From density inequalities to an energy bound: the thorium atom

The thorium atom has 90 electrons and a fixed nucleus, with H = Σᵢ(−½∇ᵢ² − 90/rᵢ) + W (continuum, nonrelativistic, atomic units), where W sums 1/rᵢⱼ over 4005 pairs. A state with density ρ has kinetic energy T ≥ K∫ρ^(5/3) with K = 2.235 (Lieb–Thirring, with Frank, Hundertmark, Jex and Nam's constant), and ⟨W⟩ ≥ D(ρ) − C∫ρ^(4/3) with C = 1.68 (Lieb–Oxford), where D is the Hartree energy. Use them to bound Th's lowest energy E.

Bounds are rounded outwards (lower ones down, upper ones up). Gaps and percentages come from the printed numbers.

The Hartree–Fock determinant [Rn] 5f² 6d 7s ⁵K gives E ≤ −24359. It has T = 24360 against K∫ρ^(5/3) = 18123, and a repulsion 416 below its Hartree energy against the allowance C∫ρ^(4/3) = 912 (ρ spherically averaged). So Lieb–Thirring gives away 6237, or 26% of T, and Lieb–Oxford 496.

Without W, Lieb–Thirring gives E ≥ −1.471 × 90² × 90^(1/3) ≥ −53397, where the exact shells give −90²(2/2 + 8/8 + 18/18 + 32/32 + 30/50) ≥ −37260. To keep W, use D(ρ) ≥ ∫Vρ − D(σ), which drops D(ρ − σ) ≥ 0. Here σ is a sum of Gaussians of charges q and radii a, with the potential V = Σq erf(r/a)/r. Then E ≥ 90μ − D(σ) + ∫min[Kρ^(5/3) − Cρ^(4/3) − (90/r − V + μ)ρ], minimized over ρ at each point. With (q, a) = (2.7, 0.012), (14.3, 0.057), (35.6, 0.19), (35, 0.61) and μ = −1.4, E ≥ −37056. That beats the bare shells by 204.

Instead, apply Lieb–Thirring only to a share ε of T, just to tame the concave term, and keep the rest exact. As f(ρ) = εKρ^(5/3) − Cρ^(4/3) ≥ −C²ρ/(4εK), that costs about εT + 90C²/(4εK) = 24360ε + 28.4/ε, which suggests ε ≈ 0.034. The full bound is best at ε = 0.033, which leaves 90 electrons in h = −0.4835∇² − 90/r + V − C²/(0.132K), a shift of about 9.57. Then (q, a) = (1.3, 0.0097), (5.8, 0.039), (16.4, 0.11), (38.3, 0.31), (25.5, 1.1) gives D(σ) ≤ 9576.72 (the unrounded sum of self-energies near 69.5, 344, 975, 1888, 236 and cross terms near 212, 218, 181, 34.0, 920, 802, 152, 2155, 427, 964) and, per electron, the lower bounds 1s² −3620.80, 2s² −627.46, 2p⁶ −605.47, 3s² −162.06, 3p⁶ −151.67, 3d¹⁰ −132.49, 4s² −46.56, 4p⁶ −41.92, 4d¹⁰ −33.35, 4f¹⁴ −21.57, 5s² −17.69, 5p⁶ −15.95, 5d¹⁰ −12.94, 6s² −10.76, 6p⁶ −10.38, 7s² −10.02, 6d² −9.98, so E ≥ −16052.78 − 9576.72 ≥ −25630.

A better line under f is a tangent to its convex envelope g, taken at the local value of σ: f(ρ) ≥ g(σ) + g′(σ)(ρ − σ). For ε = 0.05, g = f above ρ = (C/(2εK))³ = 425, where the determinant has about 23 electrons. Now h = −0.475∇² − 90/r + V + g′(σ), with (q, a) = (0.2, 0.0051), (1.3, 0.012), (5.5, 0.04), (16.7, 0.11), (38.5, 0.31), (25.1, 1.1). The tables give its terms at a few radii (adding V's parts as rounded), and then its filled levels beside the unscreened ones.

r | σ | V | g′(σ)
0.01 | 90200 | 20 + 99 + 152 + 171 + 140 + 26 = 608 | 274
0.03 | 11400 | 7 + 43 + 130 + 167 + 140 + 26 = 513 | 43.9
0.1 | 1230 | 2 + 13 + 55 + 134 + 135 + 26 = 365 | −2.62
0.3 | 95.4 | 0.7 + 4.3 + 18.3 + 55.7 + 106.4 + 25.1 = 210.5 | −6.31
1 | 1.49 | 0.2 + 1.3 + 5.5 + 16.7 + 38.5 + 20.1 = 82.3 | −6.31
3 | 0.00199 | 0.07 + 0.43 + 1.83 + 5.57 + 12.83 + 8.37 = 29.10 | −6.31
10 | under 0.001 | 0.02 + 0.13 + 0.55 + 1.67 + 3.85 + 2.51 = 8.73 | −6.31

subshell | electrons | −90²/(1.9n²) | determinant's orbital energy | level ≥
1s | 2 | −4263 | −3551 | −3466.53
2s | 2 | −1066 | −619 | −607.99
2p | 6 | −1066 | −597 | −589.01
3s | 2 | −474 | −157 | −156.73
3p | 6 | −474 | −147 | −147.42
3d | 10 | −474 | −127 | −130.07
4s | 2 | −266 | −40.2 | −42.92
4p | 6 | −266 | −35.4 | −38.58
4d | 10 | −266 | −26.5 | −30.45
4f | 14 | −266 | −14.2 | −19.00
5s | 2 | −171 | −9.01 | −14.39
5p | 6 | −171 | −7.09 | −12.73
5d | 10 | −171 | −3.72 | −9.81
6s | 2 | −118 | −1.40 | −7.52
6p | 6 | −118 | −0.820 | −7.14
7s | 2 | −87.0 | −0.141 | −6.78
6d | 2 | −118 | −0.192 | −6.74

With D(σ) ≤ 9638.20 (the unrounded sum of self-energies near 3.13, 56.2, 302, 1011, 1908, 228 and cross terms near 22.5, 30.8, 34.2, 28.0, 5.15, 193, 221, 182, 33.5, 885, 764, 142, 2206, 428, 954) and ∫[σg′(σ) − g(σ)] ≤ 375.69, E ≥ −15357.78 − 9638.20 − 375.69 ≥ −25372. Other shares, with σ refitted, give:

ε | constant shift: E ≥ | tangent: E ≥ | gain
0.01 | −27034 | −27029 | 5
0.03 | −25639 | −25492 | 147
0.1 | −26896 | −25575 | 1321
0.2 | −30081 | −26240 | 3841

Evaluating each step in the determinant splits the gap (uncertified):

step | constant, ε = 0.033 | tangent, ε = 0.05
Lieb–Oxford | 496 | 496
Lieb–Thirring on εT | 206 | 312
replacing f by a line | 547 | 189
D(ρ − σ) | 5 | 5
the rest (orbital relaxation, mesh and rounding) | 17 | 11

The pointwise, constant and tangent bounds miss the determinant by 52%, 5.2% and 4.2% of its energy. In the last, Lieb–Oxford causes 49% of the gap. The bound −25372 closes 92% of the bare shells' gap. Onsager's smearing, which needs no share of T, gives the best bound, E ≥ −24765. The pointwise, constant and tangent bounds took 1, 2 and 11 seconds, but the constant one started from the σ of Onsager's bound, which took 10.